Two-electron density-matrix bounds for HOOH⁺ with O1–O2 at 1.5 Å, (9e, 8o)

The model geometry is planar C2h, with these bond lengths in Å: O1–O2 1.28; O1–H1, O2–H2 1.00. Angle: H1–O1–O2 106°. Dihedral: H1–O1–O2–H2 180°. From there O1–O2 is set to 1.5 Å, the pieces moving rigidly. H is the Coulomb Hamiltonian of 9 electrons in the 8 natural orbitals of a ²Bg CASSCF/cc-pVDZ solution, with 4 inner orbitals (2 ag, 2 bu) kept full. This finite model is defined by its integrals in double precision, and its lower bounds say nothing about the continuum.

Orbitals (C2h labels; main atomic weights):
1 (bu): mixed; O 2p 65%, H 1s 23%
2 (ag): mixed; O 2p 69%, H 1s 26%
3 (au): π(O1–O2); O 2p 100%
4 (ag): σ(O1–O2); O 2p 99%
5 (bg): π*(O1–O2); O 2p 100%
6 (bu): σ*(O1–O2); O 2p 89%, O 2s 8%
7 (ag): σ*(O–H); H 1s 60%, O 2p 19%, non-valence 12%
8 (bu): σ*(O–H); H 1s 65%, O 2p 16%, non-valence 14%

The determinant Φ with occupations |22221000⟩ and unpaired spins up lies at −150.3672 hartree. E is H's lowest doublet eigenvalue, in millihartree (mEh) from there, and −E will be called the correlation energy. How closely does each positivity condition bound E, and what does it forbid?

Energy bounds are rounded outwards (lower ones down, upper ones up). The gaps and percentages that follow come from the printed numbers, and are rounded down where marked ≥.

⟨H⟩ is linear in the one- and two-electron density matrices (the moments), so its minimum under conditions that every state obeys is a lower bound, here certified in interval arithmetic. The minimizing moments are called the optimum. With annihilators a, occupations n = a†a and their total N, ⟨B†B⟩ ≥ 0 for any linear combination B of monomials aa (D), a†a† (Q) or a†a (G). For aaa (T1) or a†aa (T2), the three-electron terms cancel in ⟨B†B + BB†⟩ ≥ 0. With S_z = S = 1/2, the sum rules are ⟨X(N↑ − 5)⟩ = ⟨X(N↓ − 4)⟩ = ⟨XS₊⟩ = 0 for X = 1 or a†a. They fix 10 ↑↑, 20 ↑↓ and 6 ↓↓ electron pairs, and 3, 12 and 6 hole pairs. The 840 distinct moments fill blocks of these sizes.
operators | Ag | Bg | Au | Bu
D, Q, ΔS_z = 0 | 20 | 12 | 12 | 20
D, Q, ΔS_z = ±1 | 6 | 6 | 6 | 10
G, ΔS_z = 0 | 40 | 24 | 24 | 40
G, ΔS_z = ±1 | 20 | 12 | 12 | 20
T1, ΔS_z = ±1/2 | 60 | 52 | 52 | 60
T1, ΔS_z = ±3/2 | 13 | 15 | 15 | 13
T2, ΔS_z = ±1/2 | 204 | 164 | 164 | 204
T2, ΔS_z = ±3/2 | 60 | 52 | 52 | 60

H couples Φ by V = 280 mEh to a function with occupations |22112100⟩ that lies Δ = 906 above it, so those two alone reach about Δ/2 − √(V² + Δ²/4) = −80. Full CI (574 ²Bg functions) gives a state Ψ with the leading weights |22221000⟩ 0.903, |22112100⟩ 0.044, |22201200⟩ 0.022, |11221011⟩ 0.0077, |21211101⟩ 0.0027, |20221020⟩ 0.0026 and occupations 1.978, 1.975, 1.947, 1.900, 1.050, 0.103, 0.024, 0.023. Ψ proves E ≤ −170.555 and is numerically exact, so a lower bound's gap to that is its own slack. Among cheaper upper bounds, CISD (74 functions) gives −160.3, CISDT (241 functions) gives −160.8 and CISDTQ (451 functions) gives −170.424, with excitations counted by orbital occupations.

In the ladder, Pauli caps each spin orbital at one electron. An eigenvalue is the least value of a condition's mean square over B with coefficients of norm 1, and the last column has those below −10⁻⁵ of the next two conditions, at each optimum.
conditions | E ≥ | gap | gap over −E | seconds | eigenvalues
D | −9381 | 9210.445 | 5400% | 0.9 | Q −3.5, G −16
D+Pauli | −6872 | 6701.445 | 3929% | 0.8 | Q −1.0, G −6.2
DQ | −1596 | 1425.445 | 836% | 1 | G −2.4, T1 −0.49
DG | −193.7 | 23.145 | 14% | 1.4 | Q −0.040, T1 −0.036
DQG | −185.20 | 14.645 | 8.6% | 1.6 | T1 −0.011, T2 −0.013
DQG+T1 | −178.48 | 7.925 | 4.6% | 3.3 | T2 −0.0062
DQG+T2 | −172.089 | 1.534 | 0.90% | 17 | T1 −0.00012
DQG+T1+T2 | −172.080 | 1.525 | 0.89% | 20 | –

D alone lets orbital 1 [mixed] hold 3.97 electrons, and Pauli closes 27% of the D gap.

The D+Pauli optimum violates Q, for example on orbitals 2 [mixed] and 3 [π(O1–O2)]. For B = a†₂↑a†₃↑, B†B = (1−n₂↑)(1−n₃↑) = 1 − n₂↑ − n₃↑ + n₂↑n₃↑ has the rounded mean 0.000 in Ψ, but −0.792 in that optimum. In all, Q closes 79% of the D+Pauli gap. Imposing this inequality alone gains next to nothing. All of Q on these 2 orbitals gives E ≥ −6863, or 0.2% of the gain from Q.

The DQ optimum violates G, for example on orbitals 2 [mixed], 6 [σ*(O1–O2)] and 7 [σ*(O–H)]. Take B₁ = a†₆↓a₇↓ and B₂ = a†₆↓a₂↓.
rounded mean of | Ψ | DQ
B₁†B₁ = (1−n₆↓)n₇↓ = n₇↓ − n₆↓n₇↓ | 0.010 | 0.040
B₂†B₂ = n₂↓(1−n₆↓) = n₂↓ − n₂↓n₆↓ | 0.944 | −0.178
B₁†B₂ = (1 − n₆↓)a†₇↓a₂↓ | 0.009 | −0.531
The last column's −0.178 for B₂ is already impossible, and the cross term makes it worse. For B = B₁ + B₂, ⟨B†B⟩ = 0.040 − 0.178 − 2×0.531 = −1.200, against 0.972 in Ψ. In all, G closes 99% of the DQ gap. Imposing this 2×2 block alone gives E ≥ −1593, or 0.2% of the gain from G. All of G on these 3 orbitals gives E ≥ −1581, or 1.1% of that gain.

The DG optimum violates Q, for example on orbitals 3 [π(O1–O2)] and 5 [π*(O1–O2)]. For B = a†₃↓a†₅↑, B†B = (1−n₃↓)(1−n₅↑) = 1 − n₃↓ − n₅↑ + n₃↓n₅↑ has the rounded mean 0.000 in Ψ, but −0.021 in that optimum. In all, Q closes 37% of the DG gap. Imposing this inequality alone gives E ≥ −192.7, or 12% of the gain from Q. All of Q on these 2 orbitals gives E ≥ −191.5, or 26% of that gain.

The DQG optimum violates T1, for example on orbitals 1, 2 [mixed], 3 [π(O1–O2)] and 7, 8 [σ*(O–H)]. Take B₁ = a₈↑a₃↓a₁↓ and B₂ = a₇↑a₃↓a₂↓ (braces are anticommutators).
rounded mean of | Ψ | DQG
{B₁†, B₁} = n₁↓n₃↓n₈↑ + (1−n₁↓)(1−n₃↓)(1−n₈↑) = 1 − n₁↓ − n₃↓ − n₈↑ + n₁↓n₃↓ + n₁↓n₈↑ + n₃↓n₈↑ | 0.0068 | 0.0045
{B₂†, B₂} = n₂↓n₃↓n₇↑ + (1−n₂↓)(1−n₃↓)(1−n₇↑) | 0.0065 | 0.0003
{B₁†, B₂} = [n₃↓ + (1−n₃↓)]a†₁↓a†₈↑a₇↑a₂↓ = a†₁↓a†₈↑a₇↑a₂↓ | −0.0046 | −0.0049
In the last column the cross term's size exceeds the Cauchy–Schwarz limit √(0.0045×0.0003) = 0.0012. For B = B₁ + B₂, ⟨B†B + BB†⟩ = 0.0045 + 0.0003 − 2×0.0049 = −0.0050, against 0.0041 in Ψ. In all, T1 closes 46% of the DQG gap. Imposing this 2×2 block alone gives E ≥ −185.18, or 0.3% of the gain from T1. All of T1 on these 5 orbitals gives E ≥ −184.97, or 3.4% of that gain.

The DQG optimum violates T2, for example on orbitals 5 [π*(O1–O2)] and 7, 8 [σ*(O–H)]. Take B₁ = a†₈↑a₇↓a₅↓ and B₂ = a†₇↑a₈↓a₅↓.
rounded mean of | Ψ | DQG
{B₁†, B₁} = n₅↓n₇↓(1−n₈↑) + (1−n₅↓)(1−n₇↓)n₈↑ = n₈↑ + n₅↓n₇↓ − n₅↓n₈↑ − n₇↓n₈↑ | 0.0063 | 0.0037
{B₂†, B₂} = n₅↓(1−n₇↑)n₈↓ + (1−n₅↓)n₇↑(1−n₈↓) | 0.0068 | 0.0001
{B₁†, B₂} = −[n₅↓ + (1−n₅↓)]a†₇↑a†₇↓a₈↓a₈↑ = −a†₇↑a†₇↓a₈↓a₈↑ | −0.0043 | −0.0048
In the last column the cross term's size exceeds the Cauchy–Schwarz limit √(0.0037×0.0001) = 0.0006. For B = B₁ + B₂, ⟨B†B + BB†⟩ = 0.0037 + 0.0001 − 2×0.0048 = −0.0058, against 0.0045 in Ψ. In all, T2 closes 90% of the DQG gap. Imposing this 2×2 block alone gives E ≥ −185.18, or 0.2% of the gain from T2. All of T2 on these 3 orbitals gives E ≥ −185.18, or 0.2% of that gain.

The DQG+T1 optimum violates T2, for example on orbitals 1, 2 [mixed], 3 [π(O1–O2)], 4 [σ(O1–O2)], 5 [π*(O1–O2)] and 6 [σ*(O1–O2)]. Take B₁ = a†₄↑a₆↓a₅↓, B₂ = a†₄↑a₄↓a₃↓, B₃ = a†₂↑a₃↓a₂↓ and B₄ = a†₁↑a₃↓a₁↓, with {B₁†, B₃} = {B₁†, B₄} = 0.
rounded mean of | Ψ | DQG+T1
{B₁†, B₁} = (1−n₄↑)n₅↓n₆↓ + n₄↑(1−n₅↓)(1−n₆↓) = n₄↑ − n₄↑n₅↓ − n₄↑n₆↓ + n₅↓n₆↓ | 0.9205 | 0.9152
{B₂†, B₂} = n₃↓(1−n₄↑)n₄↓ + (1−n₃↓)n₄↑(1−n₄↓) | 0.0188 | 0.0198
{B₃†, B₃} = (1−n₂↑)n₂↓n₃↓ + n₂↑(1−n₂↓)(1−n₃↓) | 0.0066 | 0.0070
{B₄†, B₄} = (1−n₁↑)n₁↓n₃↓ + n₁↑(1−n₁↓)(1−n₃↓) | 0.0064 | 0.0059
{B₁†, B₂} = [(1−n₄↑) + n₄↑]a†₅↓a†₆↓a₄↓a₃↓ = a†₅↓a†₆↓a₄↓a₃↓ | 0.1233 | 0.1330
{B₂†, B₃} = −[n₃↓ + (1−n₃↓)]a†₂↑a†₄↓a₄↑a₂↓ = −a†₂↑a†₄↓a₄↑a₂↓ | 0.0008 | 0.0015
{B₂†, B₄} = −[n₃↓ + (1−n₃↓)]a†₁↑a†₄↓a₄↑a₁↓ = −a†₁↑a†₄↓a₄↑a₁↓ | 0.0008 | 0.0015
{B₃†, B₄} = [n₃↓ + (1−n₃↓)]a†₁↑a†₂↓a₂↑a₁↓ = a†₁↑a†₂↓a₂↑a₁↓ | −0.0043 | −0.0036
For B = B₁ − 7B₂ + 3B₃ + 3B₄, the last column gives ⟨B†B + BB†⟩ = 0.9152 + 49×0.0198 + 9×0.0070 + 9×0.0059 − 14×0.1330 − 42×0.0015 − 42×0.0015 − 18×0.0036 = −0.0513, against 0.0879 in Ψ. In all, T2 closes 81% of the DQG+T1 gap. Imposing this 4×4 block alone gives E ≥ −178.43, or 0.8% of the gain from T2. All of T2 on these 6 orbitals gives E ≥ −178.10, or 5.9% of that gain.

The optima's moments, here and above, are uncertified. In this selection, n with no arrow counts both spins, and S is an orbital's spin.
rounded mean of | Ψ | DQG+T1+T2 | DQG+T1 | DQG | DQ
n₁ | 1.978 | 1.977 | 1.977 | 1.976 | 1.446
n₂ | 1.975 | 1.974 | 1.971 | 1.970 | 1.405
n₃ | 1.947 | 1.948 | 1.940 | 1.931 | 1.053
n₄ | 1.900 | 1.897 | 1.890 | 1.879 | 1.171
n₅ | 1.050 | 1.050 | 1.056 | 1.059 | 1.002
n₆ | 0.103 | 0.106 | 0.116 | 0.131 | 0.935
n₇ | 0.024 | 0.024 | 0.026 | 0.027 | 1.000
n₈ | 0.023 | 0.024 | 0.025 | 0.025 | 0.988
a†₆↑a†₆↓a₄↓a₄↑ | −0.147 | −0.152 | −0.158 | −0.164 | −0.084
a†₇↑a†₇↓a₂↓a₂↑ | −0.053 | −0.053 | −0.057 | −0.058 | 0.011
a†₈↑a†₈↓a₂↓a₂↑ | −0.047 | −0.047 | −0.044 | −0.049 | −0.026
S₄·S₆ | −0.035 | −0.032 | −0.038 | −0.041 | 0.040
S₃·S₄ | −0.010 | −0.007 | −0.010 | −0.013 | 0.064

So −172.080 ≤ E ≤ −170.555. CISD provably holds at least 160.3/185.20 ≥ 86.5% of the correlation energy by DQG, and 160.3/172.080 ≥ 93.1% by DQG+T1+T2.